Quantum bond vibrations in an acyclic C₁₁H₁₃ skeleton

In a Su–Schrieffer–Heeger model without Coulomb terms, 11 π electrons in all, each of spin ½, move on 11 carbon atoms, bonded along 1–2–3–4–5–6–7–8–9, 3–11, 6–10. The one-electron matrix h has −t on each of the 10 bonds, and each t is the coordinate of its own untruncated oscillator, with the potential (t − 1)²/κ and the quantum ω. In units of an unstrained bond's hopping, κ = 0.8 and ω = 0.05. Enclose the ground energy E, counted from the free oscillators' zero-point energy.

Bounds are rounded outwards (lower ones down, upper ones up), and both terms of a bond's energy are rounded so as to lower it. The tables' gaps come from the printed numbers.

At t = 1, det(x + h) = x(x³ + x² − 2x − 1)(x³ − x² − 2x + 1)(x⁴ − 5x² + 3). The occupied Hückel levels are −2.074, −1.802, −1.247, −0.835, −0.445, 0, the last singly, which before rounding give −12.807. A Lewis structure that doubles 1–2, 3–11, 4–5, 6–10, 8–9, at t = 1.8, gives E ≤ −5·2.8 = −14.

At any geometry the electrons' energy is at least −tr|X|, with X = h − μ, and tr|X| ≤ tr(A + XA⁻¹X)/2 for every matrix A > 0. That is quadratic in the t's, so H lies above a set of softened harmonic oscillators. For μ = 0 and a diagonal A, each atom adds −A/2. A bond gains −ct², with c the mean of 1/A on its two atoms, and its ground energy is −c/(1 − κc) + (ω/2)(√(1 − κc) − 1).
A = 2.2, as in McClelland's bound, gives E ≥ −11·1.1 − 10(0.7143 + 0.0051) = −19.294. Better, take A = 1.7 on the four atoms with one bond, 2.2 on the five atoms with two bonds and 2.7 on the two atoms with three bonds:
two bonds of type 1–2: c = 195/374, 1 − κc = 109/187, energy −0.8945 − 0.006
two bonds of type 1–3: c = 220/459, 1 − κc = 283/459, energy −0.7774 − 0.0054
two bonds of type 2–2: c = 5/11, 1 − κc = 7/11, energy −0.7143 − 0.0051
four bonds of type 2–3: c = 245/594, 1 − κc = 199/297, energy −0.6156 − 0.0046
So E ≥ −(4·1.7 + 5·2.2 + 2·2.7)/2 − 2·0.9005 − 2·0.7828 − 2·0.7194 − 4·0.6202 = −18.8862.

From above, relaxing the bonds to t = 1 + κp, with p the bond order, moves the levels to −3.03, −2.65, −1.98, −1.47, −0.93, 0, at an elastic cost of 3.689. From the unrounded levels, that determinant gives E ≤ −16.424, and mixing in states with one phonon and one electron–hole pair gives E ≤ −16.440 (30 ms). The tables give upper minus lower bound relative to the upper bound's gain over Hückel, here 3.633. The choice A = |X|, with μ at the Fermi level, makes the inequality exact at one geometry, but here μ lies on the half-filled level, so |X| is singular. The first two rows are worked above, and the last bound is a separate certificate with a full matrix A.
A | E ≥ | gap
a number | −19.294 | 79%
by number of bonds | −18.8862 | 67%
optimized (0.1 s) | −16.718 | 7.7%

The optimized A leaves frequencies of 0.06, 0.21, 0.61, 0.66, 0.69, 0.72, 0.78, 0.79, 0.82, 0.83 times ω. Against the determinant it loses 0.294, 67% of that in the potential's minimum and 33% in zero-point energy, while the phonon admixture gains 0.016. Uncertified:
bonds | relaxed t | mean t in the lower bound
1–2 | 1.76 | 1.75
2–3 | 1.26 | 1.26
3–4 | 1.28 | 1.28
3–11 | 1.70 | 1.70
4–5 | 1.71 | 1.70
5–6 | 1.27 | 1.27
6–7 | 1.41 | 1.40
6–10 | 1.61 | 1.61
7–8 | 1.45 | 1.44
8–9 | 1.65 | 1.64

one change | range of relaxed t | E ≥, optimized A | E ≤ | gap
ω = 0.03 | as above | −16.679 | −16.434 | 6.8%
ω = 0.3 | as above | −17.162 | −16.513 | 18%
ω = 0.5 | as above | −17.479 | −16.563 | 24%
ω = 1 | as above | −18.199 | −16.662 | 40%
κ = 0.1 | 1.04 to 1.09 | −13.308 | −13.252 | 13%
κ = 0.2 | 1.08 to 1.18 | −13.789 | −13.701 | 9.8%
κ = 0.3 | 1.11 to 1.28 | −14.271 | −14.152 | 8.8%
κ = 1.2 | 1.35 to 2.15 | −18.726 | −18.303 | 7.7%
κ = 1.5 | 1.40 to 2.44 | −20.255 | −19.716 | 7.8%